An expectation value from energy bounds for a cubic potential in four dimensions

(a) A particle in four dimensions has H = −∇² + V with V = 4r³ (ħ²/2m = 1). E₀ is its lowest energy. Enclose ⟨r⟩₀, the average in the eigenstate of energy E₀.
(b) E₀ is its lowest energy with angular momentum ℓ = 1. The rest is as in (a).
(c) E₀ is its lowest energy with angular momentum ℓ = 3. The rest is as in (a).

Bounds are rounded outwards (lower ones down, upper ones up). Gaps and percentages come from the rounded numbers as printed.

(a) The ground state has no node, so work among radial states. Here ∇²ψ = ψ″ + 3ψ′/r, with weight r³.

If H + λO ≥ e, then E₀ + λ⟨O⟩₀ ≥ e. With an upper bound on E₀, each sign of λ bounds ⟨O⟩₀ from one side. Here O = r. The state ψ = e^(−a²r²/2) has ⟨rⁿ⁺²⟩/⟨rⁿ⟩ = (n + 4)/(2a²) and ⟨r⟩ = 3√π/(4a), and kinetic energy 2a². So ⟨H⟩ = 2a² + 15√π/(2a³), which has a minimum near a = 1.58, and a = 8/5 gives E₀ ≤ 128/25 + 1875√π/1024 < 8.366. That decimal is used below.

For real W(r), integrating ‖ψ′ + Wψ‖² by parts gives H = A†A + U, with A = d/dr + W and U = V + div W − W², where div W = W′ + 3W/r (it is enough to treat ψ that vanish near r = 0). As A†A ≥ 0, H ≥ inf U, and a number lies under U if the difference can be written with no negative term.

With λ = 4, V becomes 4r³ + 4r. For W = 31r/10 − 2/5 + 1/(8r),
  div W = 62/5 − 6/(5r) + 1/(4r²) and W² = 961r²/100 − 62r/25 + 187/200 − 1/(10r) + 1/(64r²)
  U = 4r³ − 961r²/100 + 162r/25 + 2293/200 − 11/(10r) + 15/(64r²)
  r²(U − 229/20) = 4r⁵ − 961r⁴/100 + 162r³/25 + 3r²/200 − 11r/10 + 15/64 = (r − 3/8)²[4r(r − 1)² + (139/100)(r − 152/139)² + 2111/889600] + 343r/25600 + 123/409600 ≥ 0
so H + 4O ≥ 229/20 = 11.45. Hence ⟨O⟩₀ ≥ (229/20 − 8.366)/4 = 771/1000 = 0.771.

With λ = −4, V becomes 4r³ − 4r. For W = 37r/12 − 4/3 + 1/(3r),
  div W = 37/3 − 4/r + 2/(3r²) and W² = 1369r²/144 − 74r/9 + 23/6 − 8/(9r) + 1/(9r²)
  U = 4r³ − 1369r²/144 + 38r/9 + 17/2 − 28/(9r) + 5/(9r²)
  r²(U − 73/16) = 4r⁵ − 1369r⁴/144 + 38r³/9 + 63r²/16 − 28r/9 + 5/9 = (r − 3/8)²[4r(r − 7/6)² + (407/144)(r − 349/296)² + 1367/170496] + 247r/18432 + 1115/589824 ≥ 0
so H − 4O ≥ 73/16 > 4.562. Hence ⟨O⟩₀ ≤ (73/16 − 8.366)/(−4) = 7607/8000 < 0.951.

So 0.771 ≤ ⟨r⟩₀ ≤ 0.951, a gap of 61% of the observable's standard deviation (0.295). Numerically (uncertified) ⟨r⟩₀ ≈ 0.8461. On the same scale the lower bound misses it by 25%, and the upper by 36%.

(b) Writing ψ = rYf(r), with Y a spherical harmonic, makes f a radial function in 6 dimensions, with ∇²f = f″ + 5f′/r and weight r⁵.

The state f = e^(−a²r²/2) has ⟨rⁿ⁺²⟩/⟨rⁿ⟩ = (n + 6)/(2a²) and ⟨r⟩ = 15√π/(16a), and kinetic energy 3a². So ⟨H⟩ = 3a² + 105√π/(8a³), which has a minimum near a = 1.63, and a = 5/3 gives E₀ ≤ 25/3 + 567√π/200 < 13.359. That decimal is used below.

For real W(r), integrating ‖f′ + Wf‖² by parts gives H = A†A + U, with A = d/dr + W and U = V + div W − W², where div W = W′ + 5W/r (it is enough to treat f that vanish near r = 0).

With λ = 7, V becomes 4r³ + 7r. For W = 17r/5 − 11/25 + 4/(25r),
  div W = 102/5 − 11/(5r) + 16/(25r²) and W² = 289r²/25 − 374r/125 + 801/625 − 88/(625r) + 16/(625r²)
  U = 4r³ − 289r²/25 + 1249r/125 + 11949/625 − 1287/(625r) + 384/(625r²)
  r²(U − 401/20) = 4r⁵ − 289r⁴/25 + 1249r³/125 − 2329r²/2500 − 1287r/625 + 384/625 = (r − 1/2)²[4r(r − 6/5)² + (51/25)(r − 541/510)² + 10723/255000] + (4489/85000)(r − 101/134)² ≥ 0
so H + 7O ≥ 401/20 = 20.05. Hence ⟨O⟩₀ ≥ (401/20 − 13.359)/7 = 6691/7000 > 0.955.

With λ = −7, V becomes 4r³ − 7r. For W = 2r,
  div W = 12 and W² = 4r²
  U = 4r³ − 4r² − 7r + 12
  U − 128/27 = 4r³ − 4r² − 7r + 196/27 = (r − 7/6)²(4r + 16/3) ≥ 0
so H − 7O ≥ 128/27 > 4.740. Hence ⟨O⟩₀ ≤ (128/27 − 13.359)/(−7) < 1.232.

So 0.955 ≤ ⟨r⟩₀ ≤ 1.232, a gap of 96% of the observable's standard deviation (0.288). Numerically (uncertified) ⟨r⟩₀ ≈ 1.0234. On the same scale the lower bound misses it by 24%, and the upper by 72%.

(c) Writing ψ = r³Yf(r), with Y a spherical harmonic, makes f a radial function in 10 dimensions, with ∇²f = f″ + 9f′/r and weight r⁹.

The state f = e^(−a²r²/2) has ⟨rⁿ⁺²⟩/⟨rⁿ⟩ = (n + 10)/(2a²) and ⟨r⟩ = 315√π/(256a), and kinetic energy 5a². So ⟨H⟩ = 5a² + 3465√π/(128a³), which has a minimum near a = 1.70, and a = 27/16 gives E₀ ≤ 3645/256 + 12320√π/2187 < 24.224. That decimal is used below.

For real W(r), integrating ‖f′ + Wf‖² by parts gives H = A†A + U, with A = d/dr + W and U = V + div W − W², where div W = W′ + 9W/r (it is enough to treat f that vanish near r = 0).

With λ = 5, V becomes 4r³ + 5r. For W = 19r/6,
  div W = 95/3 and W² = 361r²/36
  U = 4r³ − 361r²/36 + 5r + 95/3
  U − 1199/40 = 4r³ − 361r²/36 + 5r + 203/120 = 4r(r − 11/8)² + (35/36)(r − 369/280)² + 17/5376 ≥ 0
so H + 5O ≥ 1199/40 = 29.975. Hence ⟨O⟩₀ ≥ (1199/40 − 24.224)/5 = 5751/5000 > 1.150.

With λ = −5, V becomes 4r³ − 5r. For W = 41r/10 − 61/20 + 133/(100r),
  div W = 41 − 549/(20r) + 266/(25r²) and W² = 1681r²/100 − 2501r/100 + 40417/2000 − 8113/(1000r) + 17689/(10000r²)
  U = 4r³ − 1681r²/100 + 2001r/100 + 41583/2000 − 19337/(1000r) + 88711/(10000r²)
  r²(U − 4381/250) = 4r⁵ − 1681r⁴/100 + 2001r³/100 + 1307r²/400 − 19337r/1000 + 88711/10000 = (r − 1)²[(r − 3/2)²(4r + 5/12) + (208/75)(r − 27/16)²] + (9/400)(r − 19/15)² ≥ 0
so H − 5O ≥ 4381/250 = 17.524. Hence ⟨O⟩₀ ≤ (4381/250 − 24.224)/(−5) = 67/50 = 1.34.

So 1.150 ≤ ⟨r⟩₀ ≤ 1.340, a gap of 69% of the observable's standard deviation (0.277). Numerically (uncertified) ⟨r⟩₀ ≈ 1.2845. On the same scale the lower bound misses it by 49%, and the upper by 20%.